Bose–Hubbard model on the rectangular lattice at filling 2/3

Each site of the infinite rectangular lattice holds any number of bosons, n = b†b. A site has 2 horizontal bonds and 2 vertical bonds.
H = −Σ_horizontal K_ij − 2 Σ_vertical K_ij + Σ u_i, with K_ij = b_i†b_j + h.c. and u = 15n(n − 1).
Bound e, the lowest energy per site at mean density ⟨n⟩ = 2/3.

Bounds and percentage ranges are rounded outwards (lower ends down, upper ends up), and the tail's coefficients down. Gaps and other percentages come from the printed numbers.

Anderson's bound writes H as a sum of overlapping cluster Hamiltonians h, each at least its lowest level. A chemical potential handles the density: replacing u by v = u − 1.79n shifts e by −179/150. Each h conserves N = Σ n, so small N can be diagonalized (levels at or near the minimum are rounded down, to certified floors). For the tail of large N, h is bounded by a sum of one-site floors, since ±K_ij ≤ n_i + n_j.
A horizontal bond has h = −K₁₂ + (1/6)(v₁ + v₂). On |1, 1⟩, |2, 0⟩ (symmetrized) it is [−179/300, −2; −2, 1321/300]. For N = 0…2 the lowest levels are 0, −1.2984, −1.2983. For whole n the floor is 2.5n² − 3.7984n ≥ 3n − 4.2984 on each end, so h ≥ 3N − 8.5968, which is at least 0.4032 from N = 3 on.
A vertical bond has 2 times the h of a horizontal bond.
So e ≥ 179/150 − 1.2984 − 2.5968 ≥ −2.702.

For the star of bonds around a site, let h be 0.53u − 0.53n at the centre, plus the mean of 0.15u − 0.16n − K over its 2 horizontal neighbours, plus the mean of 0.32u − 0.24n − 2K over its 2 vertical neighbours. For N = 0…7 the lowest levels are 0, −1.916, −2.589, −2.8797, −2.878, −2.326, −0.426, 1.878. For whole n the floor is 7.95n² − 11.48n ≥ 3n − 6.53 on the centre, 1.125n² − 1.705n ≥ 3n − 4.91 on each of 2 tips and 2.4n² − 3.52n ≥ 3n − 4.12 on each of 2 tips, so h ≥ 3N − 24.59, which is at least −0.59 from N = 8 on. The stars add up to H with u replaced by u − 0.93n, so e ≥ 0.62 − 2.8797 ≥ −2.260.

Trial states bound e from above. The best Gutzwiller product of one-site states that was found has probabilities P(0), P(1), … ≈ 0.351, 0.632, 0.017, <0.001, … with |⟨b⟩| = 0.62. From its unrounded amplitudes, on-site energy 0.527 and hopping −2.312 give e ≤ −1.785. Products of clusters of 2 sites, holding 1/2 of the vertical bonds, give −1.856. Those of 4 sites, holding 3/4 of the vertical bonds, give −1.895.

In the table, a cluster's bonds first have equal weights within a class, each with its share of its ends. Then each u, n and bond gets its own weight. The chemical potential is optimized for every entry. Sectors up to the listed N are certified one by one, on symmetric states, which hold the lowest level by Perron–Frobenius. A double star is a bond and every bond that touches it. 'With all neighbours' adds every adjacent site, and all bonds among them. Gaps from the reweighted bounds to −1.895 are relative to T = 2.41, the size of the hopping energy in the cluster product.
clusters | sites | N ≤ | states in the largest sector | e ≥ (equal) | e ≥ (reweighted) | gap | seconds
bonds | 2, 2 | 24 | 13 | −2.702 | −2.702 | 33% | 0.2
4-rings | 4 | 7 | 30 | −2.374 | −2.374 | 20% | 0.04
stars | 5 | 8 | 175 | −2.262 | −2.260 | 15% | 0.2
two 4-rings on one bond | 6, 6 | 9 | 518 | −2.302 | −2.249 | 15% | 0.7
double stars | 8, 8 | 12 | 9358 | −2.206 | −2.158 | 11% | 5
bonds with all neighbours | 8, 8 | 12 | 13164 | −2.197 | −2.149 | 11% | 6

Once averaged over the lattice's symmetries, a state has the same ⟨n⟩, ⟨u⟩ and ⟨K⟩ throughout each class, and reweighting exploits that. The optimum of the equally weighted bonds with all neighbours has these uncertified averages:
part | averages | its best share of the class's u or K
α: 2 sites of degree 4 | ⟨n⟩ = 0.68, ⟨u⟩ = 0.56 | 0.01
β: 2 sites of degree 1 | ⟨n⟩ = 0.82, ⟨u⟩ = 0.62 | <0.01
γ: 4 sites of degree 2 | ⟨n⟩ = 0.71, ⟨u⟩ = 0.58 | 0.01
1 horizontal bond α–α | ⟨K⟩ = 0.76 | 0.01
2 horizontal bonds α–β | ⟨K⟩ = 0.85 | 0.01
4 vertical bonds α–γ | ⟨K⟩ = 0.94 | 0.02
2 horizontal bonds γ–γ | ⟨K⟩ = 0.88 | <0.01
δ: 2 sites of degree 4 | ⟨n⟩ = 0.65, ⟨u⟩ = 0.47 | 0.62
ε: 4 sites of degree 2 | ⟨n⟩ = 0.61, ⟨u⟩ = 0.39 | 0.22
ζ: 2 sites of degree 1 | ⟨n⟩ = 0.63, ⟨u⟩ = 0.41 | 0.14
1 vertical bond δ–δ | ⟨K⟩ = 0.84 | 0.44
4 horizontal bonds δ–ε | ⟨K⟩ = 0.76 | 0.98
2 vertical bonds δ–ζ | ⟨K⟩ = 0.95 | 0.44
2 vertical bonds ε–ε | ⟨K⟩ = 1.00 | 0.10
After reweighting, ⟨u⟩ = 0.33 to 0.51 on sites, ⟨K⟩ = 0.83 on horizontal bonds and ⟨K⟩ = 0.91 on vertical bonds. Leaving the weights of n, of u or of the bonds unoptimized gives −2.159, −2.178 or −2.192. With all weights free, also making equivalent sites agree on every P(n) up to n = 4 adds nothing visible. Thus −2.149 ≤ e ≤ −1.895, and the Gutzwiller bound is too high by 4.5% to 16% of T.

With the hopping scaled by s, using reweighted two 4-rings on one bond:
s | e ≥ | Gutzwiller e ≤ | its largest |⟨b⟩|
1/4 | −0.455 | −0.357 | 0.50
1/2 | −0.987 | −0.768 | 0.54
3/4 | −1.588 | −1.242 | 0.58
5/4 | −2.962 | −2.396 | 0.66
3/2 | −3.719 | −3.070 | 0.68
2 | −5.335 | −4.562 | 0.72
As e is concave in s, the true hopping energy at s = 1 is at least (−5.335 + 1.895)/1 = −3.44 and at most (−1.895 + 0.455)/0.75 = −1.92.